Twelve impenetrable particles of unequal masses

Point particles of masses 1, 1, 6, 4, 3, 4, 6, 2, 4, 1, 3 and 6 keep that order in a hard box of length 1. H = −Σ(1/mᵢ)∂ᵢ², and ψ vanishes at every contact, so this is a billiard in a 12-simplex. Bound its ground energy E, in units of π².

Bounds are rounded outwards (lower ones down, upper ones up). Percentages come from the printed bounds.

Equal masses m are free fermions with E = 650/m, and adding mass lowers E, so 325/3 ≤ E ≤ 650.

Let s₀, …, s₁₂ be the gaps. Their product φ is positive, and its local energy Hφ/φ, whose minimum is a lower bound (Barta), is 2/(s₀s₁) + 2/(s₁s₂) + 1/(3s₂s₃) + 1/(2s₃s₄) + 2/(3s₄s₅) + 1/(2s₅s₆) + 1/(3s₆s₇) + 1/(s₇s₈) + 1/(2s₈s₉) + 2/(s₉s₁₀) + 2/(3s₁₀s₁₁) + 1/(3s₁₁s₁₂). Apply AM–GM with the weights (8, 7, 3, 4, 4, 4, 3, 6, 3, 8, 3, 4)/57. The resulting monomial is least at s = (8, 15, 10, 7, 8, 8, 7, 9, 9, 11, 11, 7, 4)/114, so π²E ≥ 8×57³/(4⁴·7²⁸·8⁴⁰·9²¹·10¹⁰·11²²·12¹³·15¹⁵·16⁸·18⁶·24⁴)^(1/57), or E ≥ 159.4.

Dropping the kinetic energy of every (k + 1)-th particle turns it into a wall that may stand anywhere. A block between walls costs e/length², and by Hölder the blocks together cost at least (Σ∛e)³. Unequal blocks are triangles and tetrahedra, certified by finite elements. Their e and all cube roots are rounded down.

k | frozen particles | blocks' masses and e | cost
1 | 1, 3, 5, 7, 9, 11 | (1) 1; (4) 1/4; (4) 1/4; (2) 1/2; (1) 1; (6) 1/6 | (1 + 0.629 + 0.629 + 0.793 + 1 + 0.550)³ ≥ 97.39
1 | 2, 4, 6, 8, 10, 12 | (1) 1; (6) 1/6; (3) 1/3; (6) 1/6; (4) 1/4; (3) 1/3 | (1 + 0.550 + 0.693 + 0.550 + 0.629 + 0.693)³ ≥ 69.68
2 | 1, 4, 7, 10 | (1, 6) 2.475; (3, 4) 1.450; (2, 4) 1.821; (3, 6) 1.214 | (1.352 + 1.131 + 1.221 + 1.066)³ ≥ 108.5
2 | 2, 5, 8, 11 | (1) 1; (6, 4) 1.031; (4, 6) 1.031; (4, 1) 2.812; (6) 1/6 | (1 + 1.010 + 1.010 + 1.411 + 0.550)³ ≥ 123.5
2 | 3, 6, 9, 12 | (1, 1) 5; (4, 3) 1.450; (6, 2) 1.555; (1, 3) 3.111 | (1.709 + 1.131 + 1.158 + 1.459)³ ≥ 162.5
3 | 1, 5, 9 | (1, 6, 4) 5.857; (4, 6, 2) 4.173; (1, 3, 6) 6.090 | (1.802 + 1.609 + 1.826)³ ≥ 143.6
3 | 2, 6, 10 | (1) 1; (6, 4, 3) 3.419; (6, 2, 4) 3.962; (3, 6) 1.214 | (1 + 1.506 + 1.582 + 1.066)³ ≥ 136.9
3 | 3, 7, 11 | (1, 1) 5; (4, 3, 4) 3.835; (2, 4, 1) 7.895; (6) 1/6 | (1.709 + 1.565 + 1.991 + 0.550)³ ≥ 196.6
3 | 4, 8, 12 | (1, 1, 6) 8.718; (3, 4, 6) 3.419; (4, 1, 3) 6.515 | (2.058 + 1.506 + 1.867)³ ≥ 160.1

Each particle moves in k of its k + 1 rows, so E ≥ 97.39 + 69.68 ≥ 167.0, E ≥ (108.5 + 123.5 + 162.5)/2 ≥ 197.2 and E ≥ (143.6 + 136.9 + 196.6 + 160.1)/3 ≥ 212.4. From above, try Πsᵃ, with a power a for each gap.

gap | adjacent Σ1/m | a | Σ(1/m)/(2a − 1) | mean s
s₀ | 1 | 3/2 | 1/2 | 4/51 = 0.078
s₁ | 1 + 1 = 2 | 2 | 2/3 | 5/51 = 0.098
s₂ | 1 + 1/6 = 7/6 | 7/4 | 7/15 | 4.5/51 = 0.088
s₃ | 1/6 + 1/4 = 5/12 | 5/4 | 5/18 | 3.5/51 = 0.069
s₄ | 1/4 + 1/3 = 7/12 | 5/4 | 7/18 | 3.5/51 = 0.069
s₅ | 1/3 + 1/4 = 7/12 | 5/4 | 7/18 | 3.5/51 = 0.069
s₆ | 1/4 + 1/6 = 5/12 | 5/4 | 5/18 | 3.5/51 = 0.069
s₇ | 1/6 + 1/2 = 2/3 | 3/2 | 1/3 | 4/51 = 0.078
s₈ | 1/2 + 1/4 = 3/4 | 3/2 | 3/8 | 4/51 = 0.078
s₉ | 1/4 + 1 = 5/4 | 7/4 | 1/2 | 4.5/51 = 0.088
s₁₀ | 1 + 1/3 = 4/3 | 7/4 | 8/15 | 4.5/51 = 0.088
s₁₁ | 1/3 + 1/6 = 1/2 | 5/4 | 1/3 | 3.5/51 = 0.069
s₁₂ | 1/6 | 1 | 1/6 | 3/51 = 0.059

With Σ(2a + 1) = 51 and the fourth column's sum, Dirichlet's integral gives π²E ≤ 50×49×(125/24)/4. A polynomial factor improves on it:

degree | terms | E ≤ | excess over 212.4 | time
0 | 1 | 323.3 | 52% | 8 ms
1 | 13 | 316.8 | 49% | 7 ms
2 | 91 | 293.3 | 38% | 20 ms
3 | 455 | 285.9 | 35% | 0.6 s

So 212.4 ≤ E ≤ 285.9, where the lower bound is that of k = 3. The last trial state has the mean gaps (0.084, 0.107, 0.090, 0.064, 0.070, 0.070, 0.064, 0.074, 0.077, 0.091, 0.093, 0.067, 0.049).